When does the finite-range well (1 − 2r)²/r first bind in two dimensions, |m| = 1? Pointwise and averaged bounds

Take H = −∇² − g v(r) (ħ = 1, mass ½) in the continuum in two dimensions, with v(r) = (1 − 2r)²/r for r < 1 and v = 0 beyond. Bound states with |m| = 1 appear at g = g₁, g₂, …. Write the radial function at zero energy as r f, and bound g₁ by iterating from f₀ = 1 − r²/2. Compare the start 1 − r⁴/3, and the case of |m| = 2.

Bounds are rounded outwards (lower ones down, upper ones up), and Temple's parameter ρ is rounded down. Errors and gaps come from the printed numbers.

Let h = Gf be the bounded solution of −h″ − 3h′/r = v f on r ≤ 1 with h′(1) = −2h(1), which joins on to the radial function 1/r outside. G has a positive kernel and eigenvalues 1/gⱼ, so g₁ lies between the extremes of f/Gf for any positive f (Collatz–Wielandt). Put fₙ₊₁ = Gfₙ.

v f₀ = 1/r − 4 + 7r/2 + 2r² − 2r³
f₁ = 2/15 − r/3 + r²/2 − 7r³/30 − r⁴/12 + 2r⁵/35
f₀/f₁ has its minimum 1/(2/15) = 15/2 = 7.5 at r = 0, and has an interior maximum just below 14.9 at r ≈ 0.49.
v f₁ = 2/(15r) − 13/15 + 71r/30 − 107r²/30 + 57r³/20 − 19r⁴/35 − 59r⁵/105 + 8r⁶/35
f₂ = 2209/176400 − 2r/45 + 13r²/120 − 71r³/450 + 107r⁴/720 − 57r⁵/700 + 19r⁶/1680 + 59r⁷/6615 − r⁸/350
f₁/f₂ has its minimum (2/15)/(2209/176400) = 23520/2209 ≈ 10.647 at r = 0, and has an interior maximum just below 12.77 at r ≈ 0.67. Then f₃ and f₄ are found in the same way, but not written out.

G is symmetric, so aᵢ₊ⱼ = ∫₀¹ r³ v fᵢ fⱼ dr depends only on i + j, and each aₖ/aₖ₊₁ is a Rayleigh quotient above g₁.
a₀ = 1/3 − 1 + 3/5 + 2/3 − 15/28 − 1/8 + 1/9 = 127/2520 ≈ 0.05039683
a₁ = 941/237600 ≈ 0.003960438, a₀/a₁ = 83820/6587 ≈ 12.72506
a₂ = 11279/36117900 ≈ 0.0003122828, a₁/a₂ = 12587757/992552 ≈ 12.68221
a₃ ≈ 0.00002464204, a₂/a₃ ≈ 12.67277
a₄ ≈ 1.945020×10⁻⁶, a₃/a₄ ≈ 12.66930

Temple's inequality needs a number ρ ≤ g₂. Here Tr G = ∫₀¹ r v dr/2 = 1/6 ≈ 0.16667, so g₁ ≤ a₁/a₂ ≤ 12.69 gives g₂ ≥ 1/(1/6 − 1/12.69) ≥ 11.3, which is no use, being below g₁. Likewise Tr G² = 7/900 ≈ 0.0077778 gives g₂ ≥ 25.2. With ρ = 25.2, g₁ ≥ (ρaₖ₊₁ − aₖ)/(ρaₖ₊₂ − aₖ₊₁) if the numerator is positive, and k = 0 gives about 0.0494062/0.00390909. The row for fₙ gives the extremes of fₙ₋₁/fₙ, and then Temple's lower and Rayleigh's upper bound from the unrounded moments up to a₂ₙ, each pair with its relative gap.

iterate | least ratio | greatest | gap/g₁ | Temple | Rayleigh | gap/g₁
f₁ | 7.5 | 14.9 | 58% | 12.638 | 12.683 | 0.36%
f₂ | 10.6 | 12.77 | 17% | 12.66579 | 12.6694 | 0.028%
f₃ | 11.87 | 12.695 | 6.5% | 12.66653 | 12.66719 | 0.0052%
f₄ | 12.34 | 12.681 | 2.7% | 12.666647 | 12.66678 | 0.0010%

A validated node count gives 12.666674 < g₁ < 12.666675, and g₂ ≈ 28.51. Measured from the middle of that interval, the last step divided the least ratio's error by 2.4 and Rayleigh's by 4.9.

Starting instead from f₀ = 1 − r⁴/3:
v f₀ = 1/r − 4 + 4r − r³/3 + 4r⁴/3 − 4r⁵/3
f₁ = 47/315 − r/3 + r²/2 − 4r³/15 + r⁵/105 − r⁶/36 + 4r⁷/189
f₀/f₁ has its minimum 1/(47/315) = 315/47 ≈ 6.7021 at r = 0, and has an interior maximum just below 13.36 at r ≈ 0.60.
v f₁ = 47/(315r) − 293/315 + 1531r/630 − 18r²/5 + 46r³/15 − 37r⁴/35 − 83r⁵/1260 + 23r⁶/135 − 37r⁷/189 + 16r⁸/189
f₂ = 71257/4762800 − 47r/945 + 293r²/2520 − 1531r³/9450 + 3r⁴/20 − 46r⁵/525 + 37r⁶/1680 + 83r⁷/79380 − 23r⁸/10800 + 37r⁹/18711 − 2r¹⁰/2835
f₁/f₂ has its minimum (47/315)/(71257/4762800) = 710640/71257 ≈ 9.9729 at r = 0, and has its maximum (197/3780)/(3391/831600) = 43340/3391 ≈ 12.781 at r = 1.
a₀ = 1/3 − 1 + 4/5 − 2/21 + 1/3 − 8/27 + 1/99 − 1/27 + 4/117 = 1237/15015 ≈ 0.08238428
a₁ = 1099289/170270100 ≈ 0.006456148, a₀/a₁ = 14027580/1099289 ≈ 12.76059
a₂ ≈ 0.0005080778, a₁/a₂ ≈ 12.70701
So a₁/a₂ gives g₁ ≤ 12.708, an error of 0.33% instead of 0.13%, and f₁/f₂ lies between 9.9 and 12.79, a gap of 23% instead of 17%.

For |m| = 2, the radial function is r²f, −h″ − 5h′/r = v f with h′(1) = −4h(1), and aᵢ₊ⱼ = ∫₀¹ r⁵ v fᵢ fⱼ dr. From f₀ = 1 − 2r²/3:
v f₀ = 1/r − 4 + 10r/3 + 8r²/3 − 8r³/3
f₁ = 11/180 − r/5 + r²/3 − 10r³/63 − r⁴/12 + 8r⁵/135
f₀/f₁ has its minimum 1/(11/180) = 180/11 ≈ 16.364 at r = 0, and has an interior maximum just below 39.7 at r ≈ 0.45.
v f₁ = 11/(180r) − 4/9 + 62r/45 − 722r²/315 + 475r³/252 − 229r⁴/945 − 77r⁵/135 + 32r⁶/135
f₂ = 1/405 − 11r/900 + r²/27 − 62r³/945 + 361r⁴/5040 − 95r⁵/2268 + 229r⁶/56700 + r⁷/135 − r⁸/405
f₁/f₂ has its minimum (11/180)/(1/405) = 99/4 = 24.75 at r = 0, and has an interior maximum just below 31.1 at r ≈ 0.29.
a₀ = 1/5 − 2/3 + 8/21 + 2/3 − 44/81 − 8/45 + 16/99 = 673/31185 ≈ 0.02158089
a₁ = 17527/24324300 ≈ 0.0007205552, a₀/a₁ = 524940/17527 ≈ 29.95036
a₂ ≈ 0.000024128995, a₁/a₂ = 26816310/897989 ≈ 29.86263
a₃ ≈ 8.0829314×10⁻⁷, a₂/a₃ ≈ 29.85179
a₄ ≈ 2.7078211×10⁻⁸, a₃/a₄ ≈ 29.85032
Tr G² = 1/720 ≈ 0.0013889 and g₁ ≤ a₁/a₂ ≤ 29.87 allow ρ = 61. Temple's quotient at f₂ is about 0.0000251769/(8.43478×10⁻⁷), so the moments give 29.8489 ≤ g₁ ≤ 29.85032, while f₁/f₂ lies between 24.7 and 31.1. These gaps are 0.0048% and 21% of the node count's g₁ ≈ 29.85.